7 repelling beads joined by 11 springs

Classical beads a to g move in three dimensions. Each of the springs ab, ad, af, bc, bd, be, bf, cd, cg, de, ef has the energy r²/2, and each of the 21 pairs of beads adds 1/r, r being their distance. Springs can cross. Enclose the lowest energy E₀.

Bounds are rounded outwards (lower ones down, upper ones up), the best c down, and energies in other dimensions up. Gaps come from the printed bounds.

For any w > 0, 1/r ≥ m(w) − wr²/2 with m = (3/2)w^(1/3), and equality at w = 1/r³. Giving each pair a weight w leaves Σ m(w) plus a quadratic form in the positions, with the matrix Ω = L − L(w), where L is the springs' graph Laplacian and L(w) that of the weights. So Ω ⪰ 0 proves E₀ ≥ Σ m(w).

Equal weights. The degrees are 3, 5, 3, 4, 3, 3, 1, and det(λ − L) = λ(λ − 3)(λ⁵ − 19λ⁴ + 135λ³ − 437λ² + 613λ − 259). Its lowest nonzero root, 0.7123, must cover the eigenvalue 7w of L(w), so w = 0.1017 (rounded down) and E₀ ≥ 14.70.

Paths. There are 11, 7, 3 pairs at graph distances D = 1, 2, 3. Try w = c/D³. By Cauchy–Schwarz a pair's r² is at most D times the sum of r² along a shortest path, so it loads each spring there by c/D², shared equally among such paths. The loads, divided by c, are
bc: 1 + 3/4 + 2/9 = 1.9722
cg: 1 + 2/4 + 3/9 = 1.8333
cd: 1 + 2/4 + 1/9 = 1.6111
bf: 1 + (4/3)/4 + 1/9 = 1.4444
ad de: 1 + (7/6)/4 + (1/2)/9 = 1.3472
ab be: 1 + (5/6)/4 + (1/2)/9 = 1.2639
af ef: 1 + (2/3)/4 = 1.1667
bd: 1 + (1/3)/4 = 1.0833
Loads up to 1 keep Ω ⪰ 0, so c ≈ 0.5070. The unrounded c gives m ≈ 1.1961, 0.5981, 0.3987 and E₀ ≥ 18.53. Testing Ω directly allows c = 0.601, for 19.62.

Free weights. E is convex in the Gram matrix of the beads, so its minimum in 6 dimensions is easy to find, and its unrounded distances give the best w, here rounded down.
pairs | D | r | w | m
ab be | 1 | 1.061 | 0.837 | 1.41362
ad de | 1 | 1.182 | 0.604 | 1.26795
af ef | 1 | 1.074 | 0.806 | 1.39595
bc | 1 | 1.335 | 0.42 | 1.12333
bd | 1 | 0.907 | 1.33 | 1.64959
bf | 1 | 1.122 | 0.707 | 1.33628
cd | 1 | 1.199 | 0.579 | 1.25021
cg | 1 | 1.238 | 0.526 | 1.21084
ac ce | 2 | 2.033 | 0.119 | 0.73780
ae | 2 | 1.492 | 0.3 | 1.00415
bg | 2 | 2.542 | 0.0608 | 0.58983
cf | 2 | 2.449 | 0.068 | 0.61225
df | 2 | 1.664 | 0.217 | 0.90139
dg | 2 | 2.386 | 0.0736 | 0.62861
ag eg | 3 | 3.217 | 0.03 | 0.46608
fg | 3 | 3.664 | 0.0203 | 0.40919
Ω has the diagonal 0.304, 0.808, 1.169, 0.592, 0.304, 0.376, 0.259, and exact elimination finds only the positive pivots 0.304, 0.721, 0.753, 0.01, 0.006, 0.0005. So E₀ ≥ 21.2784. Weights of 14 digits (<0.01 s) give 21.288474, and with the best of 150 descents in 3D,
21.288474 ≤ E₀ ≤ 21.288475.

Relative to the upper bound, the gap is 31% with equal weights, 13% with paths, 7.8% with the best c and under 0.0001% with free weights. The relaxed optimum spans 3 dimensions (numerically), with Σx² = 9.65, 1.11, 0.631 along its principal axes. The best energies found in 1D (24.2130) and in 2D (21.6344) obey the same bound.